Density-matrix bounds for HNCHCl as the C–N bond stretches, (6e, 6o)

The model geometry is planar Cs, with these bond lengths in Å: C–N 1.25; C–Cl 1.76; N–H1 1.02; C–H2 1.09. Angles: Cl–C–N 127°, H2–C–N 122°, H1–N–C 114°. Dihedral: Cl–C–N–H1 0°. From there C–N is set to r = 1.1, 1.25, 1.5, 1.8, 2.1, 2.5 and 3.1 Å, the pieces moving rigidly. At each point H is the Coulomb Hamiltonian of 6 electrons in the 6 natural orbitals of a ¹A′ CASSCF/cc-pVDZ solution, with 13 inner orbitals (11 a′, 2 a″) kept full. This finite model is defined by its integrals in double precision, and its lower bounds say nothing about the continuum.

Orbitals at 1.25 Å (Cs labels; main atomic weights):
1 (a′): σ(C–N); N 2p 55%, C 2p 26%
2 (a′): σ(C–Cl); Cl 3p 60%, C 2p 28%
3 (a″): π(C–N); N 2p 56%, C 2p 44%
4 (a″): π*(C–N); C 2p 53%, N 2p 44%
5 (a′): σ*(C–Cl); C 2s 30%, Cl 3p 29%, C 2p 22%
6 (a′): σ*(C–N); C 2p 42%, N 2p 20%, N 2s 16%

E(r) is H's lowest singlet eigenvalue, in millihartree (mEh) from −552.968 hartree. The correlation energy will mean its depth below the restricted Hartree–Fock solution of H that is reached from Φ, the closed-shell determinant of these orbitals with most weight in that state. How do the lower bounds hold up along this path, and do MP2 or coupled cluster fall below them?

Energy bounds are rounded outwards (lower ones down, upper ones up), and MP2, CCSD and CCSD(T) energies towards E. The bounds' gaps, and the percentages that follow, come from the printed numbers.

⟨H⟩ is linear in the one- and two-electron density matrices (the moments), so its minimum under conditions that every state obeys is a lower bound, here certified in interval arithmetic. The minimizing moments are called the optimum. With annihilators a, occupations n = a†a and their total N, ⟨B†B⟩ ≥ 0 for any linear combination B of monomials aa (D), a†a† (Q) or a†a (G). For aaa (T1) or a†aa (T2), the three-electron terms cancel in ⟨B†B + BB†⟩ ≥ 0. The moments are spin-invariant, and obey the sum rules ⟨X(N − 6)⟩ = ⟨XS_z⟩ = 0 for X = 1 or a†a.

Full CI gives the trial state Ψ (¹A′), which is numerically exact, so the gaps below are the lower bounds' own slack.
r | natural occupations | weight of Φ | correlation energy | E ≤
1.1 Å | 1.99 1.98 1.96 0.04 0.02 0.01 | 0.96 | 69.2 | −30.865
1.25 Å | 1.98 1.98 1.93 0.07 0.03 0.02 | 0.94 | 85.2 | −85.662
1.5 Å | 1.97 1.96 1.86 0.14 0.04 0.02 | 0.90 | 118 | −43.586
1.8 Å | 1.97 1.90 1.71 0.29 0.10 0.03 | 0.80 | 162 | 44.320
2.1 Å | 1.97 1.77 1.47 0.52 0.23 0.03 | 0.64 | 175 | 105.777
2.5 Å | 1.97 1.46 1.18 0.82 0.54 0.03 | 0.40 | 158 | 138.723
3.1 Å | 1.97 1.17 1.04 0.96 0.83 0.03 | 0.25 | 154 | 147.626

Lower bounds, with each gap as a share of the correlation energy:
r | DQ | DQG | DQG+T1 | DQG+T1+T2
1.1 Å | −224.8 (280%) | −34.52 (5.3%) | −31.689 (1.2%) | −30.966 (0.15%)
1.25 Å | −331 (288%) | −90.46 (5.6%) | −86.908 (1.5%) | −85.850 (0.22%)
1.5 Å | −393 (296%) | −51.12 (6.4%) | −45.97 (2.0%) | −44.095 (0.43%)
1.8 Å | −461 (312%) | 32.87 (7.1%) | 40.52 (2.3%) | 43.133 (0.73%)
2.1 Å | −553 (376%) | 94.96 (6.2%) | 102.15 (2.1%) | 104.346 (0.82%)
2.5 Å | −649 (499%) | 131.10 (4.8%) | 137.159 (0.99%) | 138.167 (0.35%)
3.1 Å | −744 (579%) | 144.29 (2.2%) | 147.229 (0.26%) | 147.556 (0.045%)
mean seconds | 0.04 | 0.07 | 0.1 | 0.6

Next is the DQG optimum, uncertified. An eigenvalue is the least value of a condition's mean square over B with coefficients of norm 1 (– if above −10⁻⁵).
r | DQG gap | largest difference from Ψ's occupations | T1 eigenvalue | T2 eigenvalue | gap closed by T1
1.1 Å | 3.655 | 0.0042 | −0.0031 | −0.0043 | 77%
1.25 Å | 4.798 | 0.0070 | −0.0042 | −0.0058 | 74%
1.5 Å | 7.534 | 0.014 | −0.0068 | −0.0099 | 68%
1.8 Å | 11.45 | 0.011 | −0.013 | −0.024 | 67%
2.1 Å | 10.817 | 0.053 | −0.022 | −0.033 | 66%
2.5 Å | 7.623 | 0.042 | −0.044 | −0.073 | 79%
3.1 Å | 3.336 | 0.049 | −0.054 | −0.092 | 88%

At 1.25 Å, Ψ has the leading weights |222000⟩ 0.945, |220200⟩ 0.027, |202020⟩ 0.0074 (digits are occupations of that point's natural orbitals, in order). The DQG optimum violates T2, for example on orbitals 2 [σ(C–Cl)], 3 [π(C–N)], 4 [π*(C–N)] and 5 [σ*(C–Cl)]. Take B₁ = a†₂↓a₅↓a₃↑ and B₂ = a†₂↓a₄↓a₂↑ (braces are anticommutators).
rounded mean of | Ψ | DQG
{B₁†, B₁} = (1−n₂↓)n₃↑n₅↓ + n₂↓(1−n₃↑)(1−n₅↓) = n₂↓ − n₂↓n₃↑ − n₂↓n₅↓ + n₃↑n₅↓ | 0.0403 | 0.0413
{B₂†, B₂} = n₂↑(1−n₂↓)n₄↓ + (1−n₂↑)n₂↓(1−n₄↓) | 0.0014 | 0.0002
{B₁†, B₂} = [(1−n₂↓) + n₂↓]a†₃↑a†₅↓a₄↓a₂↑ = a†₃↑a†₅↓a₄↓a₂↑ | −0.0046 | −0.0090
In the last column the cross term's size exceeds the Cauchy–Schwarz limit √(0.0413×0.0002) = 0.0029. For B = B₁ + 3B₂, ⟨B†B + BB†⟩ = 0.0413 + 9×0.0002 − 6×0.0090 = −0.0109, against 0.0253 in Ψ. Alone, this 2×2 block gives E ≥ −90.27, closing 4.0% of the gap.

That optimum also violates T1, for example on orbitals 2 [σ(C–Cl)], 3 [π(C–N)], 4 [π*(C–N)] and 5 [σ*(C–Cl)]. Take B₁ = a₅↑a₃↓a₃↑ and B₂ = a₄↑a₃↑a₂↓.
rounded mean of | Ψ | DQG
{B₁†, B₁} = n₃↑n₃↓n₅↑ + (1−n₃↑)(1−n₃↓)(1−n₅↑) = 1 − n₃↑ − n₃↓ − n₅↑ + n₃↑n₃↓ + n₃↑n₅↑ + n₃↓n₅↑ | 0.0379 | 0.0390
{B₂†, B₂} = n₂↓n₃↑n₄↑ + (1−n₂↓)(1−n₃↑)(1−n₄↑) | 0.0013 | 0.0007
{B₁†, B₂} = −[n₃↑ + (1−n₃↑)]a†₃↓a†₅↑a₄↑a₂↓ = −a†₃↓a†₅↑a₄↑a₂↓ | 0.0046 | 0.0090
In the last column the cross term's size exceeds the Cauchy–Schwarz limit √(0.0390×0.0007) = 0.0052. For B = B₁ − 3B₂, ⟨B†B + BB†⟩ = 0.0390 + 9×0.0007 − 6×0.0090 = −0.0087, against 0.0220 in Ψ. Alone, this 2×2 block gives E ≥ −90.40, closing 1.3% of the gap.

At 1.8 Å, where the DQG gap is largest in mEh, Ψ has the leading weights |222000⟩ 0.803, |220200⟩ 0.116, |211110⟩ 0.033. The DQG optimum violates T2, for example on orbitals 2 [σ(C–N)], 3 [π(C–N)], 4 [π*(C–N)] and 5 [σ*(C–N)]. Take B₁ = a†₂↓a₃↓a₃↑ and B₂ = a†₅↓a₄↑a₃↓.
rounded mean of | Ψ | DQG
{B₁†, B₁} = (1−n₂↓)n₃↑n₃↓ + n₂↓(1−n₃↑)(1−n₃↓) = n₂↓ − n₂↓n₃↑ − n₂↓n₃↓ + n₃↑n₃↓ | 0.140 | 0.151
{B₂†, B₂} = n₃↓n₄↑(1−n₅↓) + (1−n₃↓)(1−n₄↑)n₅↓ | 0.004 | −0.001
{B₁†, B₂} = −[n₃↓ + (1−n₃↓)]a†₃↑a†₅↓a₄↑a₂↓ = −a†₃↑a†₅↓a₄↑a₂↓ | −0.014 | −0.026
The last column's −0.001 for B₂ is already impossible, and the cross term makes it worse. For B = B₁ + 4B₂, ⟨B†B + BB†⟩ = 0.151 − 16×0.001 − 8×0.026 = −0.073, against 0.092 in Ψ. Alone, this 2×2 block gives E ≥ 33.48, closing 5.3% of the gap.

That optimum also violates T1, for example on orbitals 2 [σ(C–N)], 3 [π(C–N)], 4 [π*(C–N)] and 5 [σ*(C–N)]. Take B₁ = a₅↑a₃↓a₃↑ and B₂ = a₄↓a₃↑a₂↑.
rounded mean of | Ψ | DQG
{B₁†, B₁} = n₃↑n₃↓n₅↑ + (1−n₃↑)(1−n₃↓)(1−n₅↑) = 1 − n₃↑ − n₃↓ − n₅↑ + n₃↑n₃↓ + n₃↑n₅↑ + n₃↓n₅↑ | 0.139 | 0.147
{B₂†, B₂} = n₂↑n₃↑n₄↓ + (1−n₂↑)(1−n₃↑)(1−n₄↓) | 0.003 | −0.002
{B₁†, B₂} = −[n₃↑ + (1−n₃↑)]a†₃↓a†₅↑a₄↓a₂↑ = −a†₃↓a†₅↑a₄↓a₂↑ | −0.014 | −0.026
The last column's −0.002 for B₂ is already impossible, and the cross term makes it worse. For B = B₁ + 4B₂, ⟨B†B + BB†⟩ = 0.147 − 16×0.002 − 8×0.026 = −0.093, against 0.075 in Ψ. Alone, this 2×2 block gives E ≥ 33.43, closing 4.9% of the gap.

At 3.1 Å, Ψ has the leading weights |222000⟩ 0.246, |211110⟩ 0.231, |220200⟩ 0.216. The DQG optimum violates T1, for example on orbitals 2 [σ(C–N)], 3 [π(C–N)], 4 [π*(C–N)] and 5 [σ*(C–N)]. Take B₁ = a₅↓a₅↑a₄↑ and B₂ = a₅↑a₃↓a₂↑.
rounded mean of | Ψ | DQG
{B₁†, B₁} = n₄↑n₅↑n₅↓ + (1−n₄↑)(1−n₅↑)(1−n₅↓) = 1 − n₄↑ − n₅↑ − n₅↓ + n₄↑n₅↑ + n₄↑n₅↓ + n₅↑n₅↓ | 0.391 | 0.497
{B₂†, B₂} = n₂↑n₃↓n₅↑ + (1−n₂↑)(1−n₃↓)(1−n₅↑) | 0.157 | 0.027
{B₁†, B₂} = −[n₅↑ + (1−n₅↑)]a†₄↑a†₅↓a₃↓a₂↑ = −a†₄↑a†₅↓a₃↓a₂↑ | 0.245 | 0.180
In the last column the cross term's size exceeds the Cauchy–Schwarz limit √(0.497×0.027) = 0.116. For B = B₁ − 2B₂, ⟨B†B + BB†⟩ = 0.497 + 4×0.027 − 4×0.180 = −0.115, against 0.039 in Ψ. Alone, this 2×2 block gives E ≥ 144.43, closing 4.2% of the gap.

MP2, CCSD (iterated from the CISD amplitudes) and CCSD(T) are floating-point values for the same H, on the restricted Hartree–Fock solution that Φ relaxes to. A value below a lower bound is marked with the first rung that shows it. A – means that the method was not run, the reference being too poor, or did not converge. Unmarked values lie above E.
r | HOMO–LUMO gap (hartree) | MP2 | CCSD | CCSD(T)
1.1 Å | 0.92 | −16.4 | −30.63 | −30.737
1.25 Å | 0.75 | −67.9 | −85.22 | −85.39
1.5 Å | 0.55 | −20.9 | −42.16 | −42.60
1.8 Å | 0.41 | 84.2 | 50.2 | 44.79
2.1 Å | 0.39 | 240.0 | 124.9 | 72.7 < DQG
2.5 Å | 0.43 | 278.1 | – | –
3.1 Å | 0.47 | 285.3 | – | –
CCSD(T) is below this H's exact energy at 2.1 Å, by at least 104.346 − 72.7 = 31.646 mEh (18% of the correlation energy).

One point's lower bound and another's upper bound enclose E(3.1 Å) − E(1.25 Å), which the trial energies put at 233.288.
conditions | at least | at most | width over that
DQG | 144.29 − (−85.662) = 229.952 | 147.626 − (−90.46) = 238.086 | 3.5%
DQG+T1 | 147.229 − (−85.662) = 232.891 | 147.626 − (−86.908) = 234.534 | 0.70%
DQG+T1+T2 | 147.556 − (−85.662) = 233.218 | 147.626 − (−85.850) = 233.476 | 0.11%
DQG proves that 1.25 Å is the lowest of these points in this orbital space, whereas DQ cannot rule out 1.1 Å, 1.5 Å, 1.8 Å, 2.1 Å, 2.5 Å or 3.1 Å.